Testing a bound from the variance for a well between two plateaus

(a) A particle on the line has H = −d²/dx² + V with V = 20 tanh⁴x + (1/4) tanh x (ħ²/2m = 1). E₀ is its lowest energy. Put t = tanh x ∈ (−1, 1), so that t′ = 1 − t² and V = 20t⁴ + t/4, which tends to 79/4 on the left and 81/4 on the right. The state ψ = φ = sech³x has mean energy η and variance σ². Let C = η − σ. Prove or refute the claim E₀ ≥ C.
(b) A particle on the line has H = −d²/dx² + V with V = 20 tanh⁴x + 9 tanh x (ħ²/2m = 1). Put t = tanh x ∈ (−1, 1), so that t′ = 1 − t² and V = 20t⁴ + 9t, which tends to 11 on the left and 29 on the right. The state ψ = φ = e^(−2x) (sech x)^(9/2) has mean energy η and variance σ². The rest is as in (a).

Bounds are rounded outwards (lower ones down, upper ones up), energy variances are rounded up, and in the proof C is rounded towards E₀. Gaps and percentages come from the rounded numbers as printed.

(a) For ψ = φ = sech³x, (H − 3)ψ = (20t⁴ − 12t² + t/4)φ. Averaging over the normalized φ², (n + 6)⟨tⁿ⁺¹⟩ = n⟨tⁿ⁻¹⟩, so ⟨t⟩ = 0, ⟨t²⟩ = 1/7, ⟨t³⟩ = 0, ⟨t⁴⟩ = 1/21, ⟨t⁵⟩ = 0, ⟨t⁶⟩ = 5/231 and ⟨t⁸⟩ = 5/429. Then
  (ψ, (H − 3)ψ) = ⟨20t⁴ − 12t² + t/4⟩ = 20/21 − 12/7 = −16/21
  ‖(H − 3)ψ‖² = ⟨400t⁸ − 480t⁶ + 10t⁵ + 144t⁴ − 6t³ + t²/16⟩ = 2000/429 − 800/77 + 48/7 + 1/112 = 54701/48048
so η = 3 − 16/21 = 47/21 and σ² = 54701/48048 − (16/21)² < 0.558. Exactly, σ² = 562993/1009008, so C = 47/21 − √(562993/1009008) < 1.492. Some point of the spectrum lies within σ of η, but it need not be the lowest.

For real W(x), integrating ‖ψ′ + Wψ‖² by parts gives H = A†A + U, with A = d/dx + W and U = V + W′ − W². As A†A ≥ 0, E₀ ≥ inf U, and a number lies under U if the difference can be written with no negative term. With W = bt³ + at, U = −b²t⁶ + (−2ab − 3b + 20)t⁴ + (−a² − a + 3b)t² + t/4 + a, and inf U is largest near a = 2.17 and b = 2.04. For W = 2t³ + 11t/5,
  W′ = −6t⁴ + 19t²/5 + 11/5 and W² = 4t⁶ + 44t⁴/5 + 121t²/25
  U = −4t⁶ + 26t⁴/5 − 26t²/25 + t/4 + 11/5
  U − 51/25 = −4t⁶ + 26t⁴/5 − 26t²/25 + t/4 + 4/25 = (t + 2/5)²[(t + 1)[(1 − t)[4(t − 2/5)² + 2/25] + 8/125] + 4/25] + (28/3125 − 43t/12500) ≥ 0
so E₀ ≥ 51/25 = 2.04. That exceeds C, so the claim is true here. From above, E₀ ≤ η.

So 2.040 ≤ E₀ ≤ 2.239, a gap of 8.9% of the zero-point energy (2.24). Numerically (uncertified) E₀ ≈ 2.2111. On the same scale the lower bound misses it by 7.6%, and the upper by 1.2%. C ≈ 1.4911 lies below the numerical E₀ by 32% of that scale. The next level is near 7.28, against η ≈ 2.24.

(b) For ψ = φ = e^(−2x) (sech x)^(9/2), (H − 1/2)ψ = (20t⁴ − 99t²/4 − 9t)φ. Averaging over the normalized φ², (n + 9)⟨tⁿ⁺¹⟩ = n⟨tⁿ⁻¹⟩ − 4⟨tⁿ⟩, so ⟨t⟩ = −4/9, ⟨t²⟩ = 5/18, ⟨t³⟩ = −2/11, ⟨t⁴⟩ = 103/792, ⟨t⁵⟩ = −19/198, ⟨t⁶⟩ = 13/176 and ⟨t⁸⟩ = 1187/25344. Then
  (ψ, (H − 1/2)ψ) = ⟨20t⁴ − 99t²/4 − 9t⟩ = 515/198 − 55/8 + 4 = −217/792
  ‖(H − 1/2)ψ‖² = ⟨400t⁸ − 990t⁶ − 360t⁵ + 9801t⁴/16 + 891t³/2 + 81t²⟩ = 29675/1584 − 585/8 + 380/11 + 10197/128 − 81 + 45/2 = 16711/12672
so η = 1/2 − 217/792 = 179/792 and σ² = 16711/12672 − (217/792)² < 1.25. Exactly, σ² = 1560211/1254528, so C = 179/792 − √(1560211/1254528) < −0.88.

With W = bt² + a, U = (20 − b²)t⁴ − 2bt³ − 2abt² + (2b + 9)t − a², and inf U is largest near a = 0.610 and b = −3.97. For W = 2/3 − 4t²,
  W′ = 8t³ − 8t and W² = 16t⁴ − 16t²/3 + 4/9
  U = 4t⁴ + 8t³ + 16t²/3 + t − 4/9
  U + 3/5 = 4t⁴ + 8t³ + 16t²/3 + t + 7/45 = 4(t² + t + 1/8)² + t²/3 + 67/720 ≥ 0
so E₀ ≥ −3/5 = −0.6. That exceeds C, so the claim is true here. From above, E₀ ≤ η.

So −0.60 ≤ E₀ ≤ 0.23, a gap of 24% of the zero-point energy (3.40). Numerically (uncertified) E₀ ≈ 0.146. On the same scale the lower bound misses it by 22%, and the upper by 2.5%. C ≈ −0.889 lies below the numerical E₀ by 30% of that scale. The next level is near 5.93, against η ≈ 0.226.